Ising three-leg ladder, with J₁, J₂, J₃, J₄, J₅ and h

Each cell of an infinite three-leg ladder has spins a, b and c, each ±1. A prime marks a spin of the previous cell. The energy is the sum over cells of w = J₁(ab + bc) + J₂(aa′ + cc′) + J₃bb′ + J₄(aba′b′ + bcb′c′) + J₅(ac′ + ca′) − h(a + b + c). Bound the least energy per cell, E₀, over all sequences, for (J₁, J₂, J₃, J₄, J₅, h) = (8, 6, 2, 1, 6, 24), (1, 4, −8, 7, −3, 17) and (−1, −1, −1, 2, 2, 2).

A sequence is a walk v → v′ on 8 states, the last cell, and w(x) is the cost of appending x. For any function u, u(v′) − u(v) telescopes, so E₀ ≥ min [w + u(v′) − u(v)] over all steps. Any cycle's mean cost is an upper bound, and the best u reaches the minimum mean cycle.

For (8, 6, 2, 1, 6, 24), no step is cheaper than appending +++ to −+−, so E₀ ≥ 16 − 12 + 2 − 2 − 12 − 72 = −80. Howard's policy iteration chooses one step p from each state, at first the cheapest. It keeps the best cycle, reroutes the states that miss it, and solves u(v) = w − (cycle mean) + u(v′) along p. The next round takes the steps of least w + u(v′). The table gives each round's p, after rerouting, and its u.

v | w(+++) | w(++−) | w(+−+) | w(+−−) | w(−++) | w(−+−) | w(−−+) | w(−−−) | p₁ | u₁ | p₂ | u₂
+++ | −28 | −22 | −20 | 22 | −22 | −16 | 22 | 64 | +++ | 0 | −+− | 0
++− | −54 | −20 | −42 | 20 | −24 | 10 | 24 | 86 | +++ | −26 | +++ | −6
+−+ | −36 | −26 | −12 | 26 | −26 | −16 | 26 | 64 | +++ | −8 | −+− | 0
+−− | −58 | −28 | −38 | 28 | −24 | 6 | 24 | 90 | +++ | −30 | +++ | −10
−++ | −54 | −24 | −42 | 24 | −20 | 10 | 20 | 86 | +++ | −26 | +++ | −6
−+− | −80 | −22 | −64 | 22 | −22 | 36 | 22 | 108 | +++ | −52 | +++ | −32
−−+ | −58 | −24 | −38 | 24 | −28 | 6 | 28 | 90 | +++ | −30 | +++ | −10
−−− | −80 | −26 | −64 | 26 | −26 | 28 | 26 | 116 | +++ | −52 | +++ | −32

Gaps are relative to the full range of the energy per cell, from the minimum to the maximum mean cycle, 164.
Round 1: repeating (+++) gives E₀ ≤ −28. The worst step, +++ → −+−, gives E₀ ≥ −16 − 52 = −68, a gap of 24%.
Round 2: repeating (−+− +++) gives E₀ ≤ −48. Take u = u₂. Then no excess Δ = w + u(v′) − u(v) + 48 is negative:

v | u | Δ(+++) | Δ(++−) | Δ(+−+) | Δ(+−−) | Δ(−++) | Δ(−+−) | Δ(−−+) | Δ(−−−)
+++ | 0 | 20 | 20 | 28 | 60 | 20 | 0 | 60 | 80
++− | −6 | 0 | 28 | 12 | 64 | 24 | 32 | 68 | 108
+−+ | 0 | 12 | 16 | 36 | 64 | 16 | 0 | 64 | 80
+−− | −10 | 0 | 24 | 20 | 76 | 28 | 32 | 72 | 116
−++ | −6 | 0 | 24 | 12 | 68 | 28 | 32 | 64 | 108
−+− | −32 | 0 | 52 | 16 | 92 | 52 | 84 | 92 | 156
−−+ | −10 | 0 | 28 | 20 | 72 | 24 | 32 | 76 | 116
−−− | −32 | 0 | 48 | 16 | 96 | 48 | 76 | 96 | 164

Δ vanishes along −+− → +++ → −+−, which repeats (+++ −+−), so E₀ = J₃ − 2J₂ − 2J₄ − 2J₅ − h = −48. No other cycle ties. A cheapest fault, …(+++ −+−) +−+ −+− (+++ −+−)…, pays 16 on −+− → +−+. Now vary h ≥ 0 alone. As E₀ is concave, certificates at the crossings and limits (not shown) prove the whole table.

a ground state | E₀ | range
(+−+ −+−) | −40 | 0 ≤ h ≤ 16
(+++ −+−) | −24 − h | 16 ≤ h ≤ 34
(+++) | 44 − 3h | h ≥ 34

For (1, 4, −8, 7, −3, 17), no step is cheaper than appending +++ to −+−, so E₀ ≥ 2 − 8 − 8 − 14 + 6 − 51 = −73.

v | w(+++) | w(++−) | w(+−+) | w(+−−) | w(−++) | w(−+−) | w(−−+) | w(−−−) | p₁ | u₁ | p₂ | u₂
+++ | −41 | −25 | −23 | 25 | −25 | −9 | 25 | 73 | +++ | 0 | ++− | 28
++− | −57 | 3 | −11 | 25 | −53 | 7 | 25 | 61 | +++ | −16 | −++ | 0
+−+ | −53 | −9 | −11 | 9 | −9 | 35 | 9 | 29 | +++ | −12 | +++ | 28
+−− | −41 | −9 | −27 | 37 | −9 | 23 | −19 | 45 | +++ | 0 | +++ | 40
−++ | −57 | −53 | −11 | 25 | 3 | 7 | 25 | 61 | +++ | −16 | ++− | 0
−+− | −73 | −25 | 1 | 25 | −25 | 23 | 25 | 49 | +++ | −32 | +++ | 8
−−+ | −41 | −9 | −27 | −19 | −9 | 23 | 37 | 45 | +++ | 0 | +++ | 40
−−− | −29 | −9 | −43 | 9 | −9 | 11 | 9 | 61 | +−+ | −14 | +−+ | 38

Gaps are relative to the full range, 114.
Round 1: repeating (+++) gives E₀ ≤ −41. A worst step, ++− → −++, gives E₀ ≥ −53 − 16 + 16 = −53, a gap of 11%.
Round 2: repeating (−++ ++−) gives E₀ ≤ −53. Take u = u₂. Then no excess Δ = w + u(v′) − u(v) + 53 is negative:

v | u | Δ(+++) | Δ(++−) | Δ(+−+) | Δ(+−−) | Δ(−++) | Δ(−+−) | Δ(−−+) | Δ(−−−)
+++ | 28 | 12 | 0 | 30 | 90 | 0 | 24 | 90 | 136
++− | 0 | 24 | 56 | 70 | 118 | 0 | 68 | 118 | 152
+−+ | 28 | 0 | 16 | 42 | 74 | 16 | 68 | 74 | 92
+−− | 40 | 0 | 4 | 14 | 90 | 4 | 44 | 34 | 96
−++ | 0 | 24 | 0 | 70 | 118 | 56 | 68 | 118 | 152
−+− | 8 | 0 | 20 | 74 | 110 | 20 | 76 | 110 | 132
−−+ | 40 | 0 | 4 | 14 | 34 | 4 | 44 | 90 | 96
−−− | 38 | 14 | 6 | 0 | 64 | 6 | 34 | 64 | 114

Δ vanishes along −++ → ++− → −++, which repeats (++− −++), so E₀ = J₃ + 2J₅ − 2J₂ − 2J₄ − h = −53. No other cycle ties. A cheapest fault, …(++− −++) +++ −++ (++− −++)…, pays 24 on −++ → +++. Now vary h ≥ 0 alone.

a ground state | E₀ | range
(++− −++) | −36 − h | 0 ≤ h ≤ 23
(+++) | 10 − 3h | h ≥ 23

For (−1, −1, −1, 2, 2, 2), no step is cheaper than appending +++ to −+−, so E₀ ≥ −2 + 2 − 1 − 4 − 4 − 6 = −15.

v | w(+++) | w(++−) | w(+−+) | w(+−−) | w(−++) | w(−+−) | w(−−+) | w(−−−) | p₁ | u₁ | p₂ | u₂ | p₃ | u₃ | p₄ | u₄
+++ | −3 | −3 | −1 | 3 | −3 | −3 | 3 | 7 | +++ | 0 | −+− | 0 | −+− | 0 | −+− | 0
++− | −9 | −5 | 1 | −7 | −1 | 3 | 13 | 5 | +++ | −6 | +++ | 0 | +++ | 0 | +++ | 0
+−+ | −9 | −1 | 5 | 1 | −1 | 7 | 1 | −3 | +++ | −6 | +−− | 8 | +++ | 0 | +++ | 0
+−− | −7 | −11 | −1 | −1 | 9 | 5 | 3 | 3 | ++− | −14 | ++− | −2 | ++− | −2 | ++− | −2
−++ | −9 | −1 | 1 | 13 | −5 | 3 | −7 | 5 | +++ | −6 | +++ | 0 | +++ | 0 | +++ | 0
−+− | −15 | −3 | 3 | 3 | −3 | 9 | 3 | 3 | +++ | −12 | +++ | −6 | +++ | −6 | +++ | −6
−−+ | −7 | 9 | −1 | 3 | −11 | 5 | −1 | 3 | −++ | −14 | −++ | −2 | −++ | −2 | −++ | −2
−−− | −5 | −1 | −7 | 1 | −1 | 3 | 1 | 9 | +−+ | −10 | +−+ | 10 | +++ | 4 | +−+ | 2

Gaps are relative to the full range, 20.
Round 1: repeating (+++) gives E₀ ≤ −3. A worst step, +++ → −+−, gives E₀ ≥ −3 − 12 = −15, a gap of 60%.
Round 2: repeating (−+− +++) gives E₀ ≤ −9. The worst step, +−+ → +++, gives E₀ ≥ −9 − 8 = −17, a gap of 40%.
Round 3: repeating (−+− +++) gives E₀ ≤ −9. The worst step, −−− → +−+, gives E₀ ≥ −7 − 4 = −11, a gap of 10%.
Round 4: repeating (−+− +++) gives E₀ ≤ −9. Take u = u₄. Then no excess Δ = w + u(v′) − u(v) + 9 is negative:

v | u | Δ(+++) | Δ(++−) | Δ(+−+) | Δ(+−−) | Δ(−++) | Δ(−+−) | Δ(−−+) | Δ(−−−)
+++ | 0 | 6 | 6 | 8 | 10 | 6 | 0 | 10 | 18
++− | 0 | 0 | 4 | 10 | 0 | 8 | 6 | 20 | 16
+−+ | 0 | 0 | 8 | 14 | 8 | 8 | 10 | 8 | 8
+−− | −2 | 4 | 0 | 10 | 8 | 20 | 10 | 12 | 16
−++ | 0 | 0 | 8 | 10 | 20 | 4 | 6 | 0 | 16
−+− | −6 | 0 | 12 | 18 | 16 | 12 | 18 | 16 | 20
−−+ | −2 | 4 | 20 | 10 | 12 | 0 | 10 | 8 | 16
−−− | 2 | 2 | 6 | 0 | 6 | 6 | 4 | 6 | 18

Δ vanishes along −+− → +++ → −+−, which repeats (+++ −+−), so E₀ = J₃ − 2J₂ − 2J₄ − 2J₅ − h = −9. The only other such cycles, (++− +−−) and (−++ −−+), share no state with it or each other, so there is no residual entropy. Now vary h ≥ 0 alone.

a ground state | E₀ | range
(++− +−−) | −9 | 0 ≤ h ≤ 2
(+++ −+−) | −7 − h | 2 ≤ h ≤ 5
(+++) | 3 − 3h | h ≥ 5